Bounding H² instead of H: a Kitaev–Γ model on an open chain of three sites

Each site has a spin ½ with Pauli matrices X, Y, Z, and a string is a product of these. Enclose the lowest eigenvalue E₀ of
  (a) H = 4X₁X₂ + 4Z₂Z₃ − Y₁Z₂ − Z₁Y₂ − X₂Y₃ − Y₂X₃
  (b) H = 2X₁X₂ + 2Z₂Z₃ − Y₁Z₂ − Z₁Y₂ − X₂Y₃ − Y₂X₃

Bounds, including intermediate ones, are rounded outwards (lower ones down, upper ones up). Percentages come from the rounded numbers as printed.

(a) A sum Σ aP of mutually anticommuting strings squares to Σ a², so it is at least −√(Σ a²). Splitting the terms into such groups,
  4X₁X₂ + 4Z₂Z₃ ≥ −√(16 + 16) = −4√2
  −Y₁Z₂ − Y₂X₃ ≥ −√(1 + 1) = −√2
  −Z₁Y₂ − X₂Y₃ ≥ −√(1 + 1) = −√2
and E₀ ≥ −6√2 ≥ −8.4853.

In H², only commuting pairs leave cross terms:
  2(4X₁X₂)(−Y₁Z₂) = −8Z₁Y₂
  2(4X₁X₂)(−Z₁Y₂) = −8Y₁Z₂
  2(4X₁X₂)(−X₂Y₃) = −8X₁Y₃
  2(4Z₂Z₃)(−Y₁Z₂) = −8Y₁Z₃
  2(4Z₂Z₃)(−X₂Y₃) = −8Y₂X₃
  2(4Z₂Z₃)(−Y₂X₃) = −8X₂Y₃
  2(−Y₁Z₂)(−Z₁Y₂) = 2X₁X₂
  2(−Z₁Y₂)(−Y₂X₃) = 2Z₁X₃
  2(−X₂Y₃)(−Y₂X₃) = 2Z₂Z₃
So H² = 36 − 8Z₁Y₂ − 8Y₁Z₂ − 8X₁Y₃ − 8Y₁Z₃ − 8Y₂X₃ − 8X₂Y₃ + 2X₁X₂ + 2Z₁X₃ + 2Z₂Z₃. Shifting H cancels Z₁Y₂, Y₁Z₂, Y₂X₃ and X₂Y₃: (H − 4)² = 52 − 8X₁Y₃ − 30X₁X₂ − 8Y₁Z₃ − 30Z₂Z₃ + 2Z₁X₃.

Grouping again,
  −30X₁X₂ + 2Z₁X₃ − 30Z₂Z₃ ≤ √(900 + 4 + 900) = 2√451
  −8Y₁Z₃ − 8X₁Y₃ ≤ 16 (term by term)
Thus (H − 4)² ≤ 68 + 2√451 and E₀ ≥ −6.5107.

Squaring once more helps. B = (H − 4)² − 52 has B² = 1932 + 480X₂Y₃ − 128Z₁X₃ + 32Y₁Z₃ + 480Y₁Z₂ + 32X₁Y₃, where
  480Y₁Z₂ − 128Z₁X₃ + 480X₂Y₃ ≤ √(230400 + 16384 + 230400) = 32√466
  32Y₁Z₃ + 32X₁Y₃ ≤ 64 (term by term)
so B ≤ 51.8343 and E₀ ≥ −6.1900.

For an upper bound, take the state (unnormalized, with Z = 1 on ↑):
  |↑↑↑⟩ − 7|↑↑↓⟩ + 4i|↑↓↑⟩ + 2i|↑↓↓⟩ − 2i|↓↑↑⟩ − 6i|↓↑↓⟩ − |↓↓↑⟩ + 3|↓↓↓⟩ on sites 1, 2 and 3, with ⟨X₁X₂⟩ = ⟨Z₂Z₃⟩ = −7/10, ⟨Y₁Z₂⟩ = ⟨X₂Y₃⟩ = 7/10, ⟨Z₁Y₂⟩ = ⟨Y₂X₃⟩ = −13/30
This gives ⟨H⟩ = 4·(−7/10) + 4·(−7/10) − 7/10 + 13/30 − 7/10 + 13/30 = −92/15 ≤ −6.1333.

Hence −6.1900 ≤ E₀ ≤ −6.1333, a gap of 0.92% of the trial energy's depth below the spectrum's mean (at 0). Numerically (uncertified) E₀ ≈ −6.1414, so the lower bound has 86% of the slack.

(b) Grouping the terms,
  2X₁X₂ + 2Z₂Z₃ ≥ −√(4 + 4) = −2√2
  −Y₁Z₂ − Y₂X₃ ≥ −√(1 + 1) = −√2
  −Z₁Y₂ − X₂Y₃ ≥ −√(1 + 1) = −√2
and E₀ ≥ −4√2 ≥ −5.6569.

The cross terms are
  2(2X₁X₂)(−Y₁Z₂) = −4Z₁Y₂
  2(2X₁X₂)(−Z₁Y₂) = −4Y₁Z₂
  2(2X₁X₂)(−X₂Y₃) = −4X₁Y₃
  2(2Z₂Z₃)(−Y₁Z₂) = −4Y₁Z₃
  2(2Z₂Z₃)(−X₂Y₃) = −4Y₂X₃
  2(2Z₂Z₃)(−Y₂X₃) = −4X₂Y₃
  2(−Y₁Z₂)(−Z₁Y₂) = 2X₁X₂
  2(−Z₁Y₂)(−Y₂X₃) = 2Z₁X₃
  2(−X₂Y₃)(−Y₂X₃) = 2Z₂Z₃
So H² = 12 − 4Z₁Y₂ − 4Y₁Z₂ − 4X₁Y₃ − 4Y₁Z₃ − 4Y₂X₃ − 4X₂Y₃ + 2X₁X₂ + 2Z₁X₃ + 2Z₂Z₃. Shifting H cancels Z₁Y₂, Y₁Z₂, Y₂X₃ and X₂Y₃: (H − 2)² = 16 − 4X₁Y₃ − 6X₁X₂ − 4Y₁Z₃ − 6Z₂Z₃ + 2Z₁X₃.

Grouping again,
  −6X₁X₂ − 4Y₁Z₃ ≤ √(36 + 16) = 2√13
  −6Z₂Z₃ − 4X₁Y₃ ≤ √(36 + 16) = 2√13
  2Z₁X₃ ≤ 2
Thus (H − 2)² ≤ 18 + 4√13 and E₀ ≥ −3.6941.

Squaring once more helps. B = (H − 2)² − 16 has B² = 108 + 48X₂Y₃ − 32Z₁X₃ + 16Y₁Z₃ + 48Y₁Z₂ + 16X₁Y₃, where
  48Y₁Z₂ − 32Z₁X₃ + 48X₂Y₃ ≤ √(2304 + 1024 + 2304) = 16√22
  16Y₁Z₃ + 16X₁Y₃ ≤ 32 (term by term)
so B ≤ 14.6645 and E₀ ≥ −3.5376.

For an upper bound, take the state:
  |↑↑↑⟩ − 5|↑↑↓⟩ + 3i|↑↓↑⟩ + i|↑↓↓⟩ − 2i|↓↑↑⟩ − 4i|↓↑↓⟩ − |↓↓↑⟩ + 2|↓↓↓⟩ on sites 1, 2 and 3, with ⟨X₁X₂⟩ = −42/61, ⟨Y₁Z₂⟩ = 34/61, ⟨Z₁Y₂⟩ = −16/61, ⟨X₂Y₃⟩ = 48/61, ⟨Y₂X₃⟩ = −28/61, ⟨Z₂Z₃⟩ = −41/61
This gives ⟨H⟩ = 2·(−42/61) + 2·(−41/61) − 34/61 + 16/61 − 48/61 + 28/61 = −204/61 ≤ −3.3442.

Hence −3.5376 ≤ E₀ ≤ −3.3442, a gap of 5.8% of the trial energy's depth below the spectrum's mean (at 0). Numerically E₀ ≈ −3.3589, so the lower bound has 92% of the slack.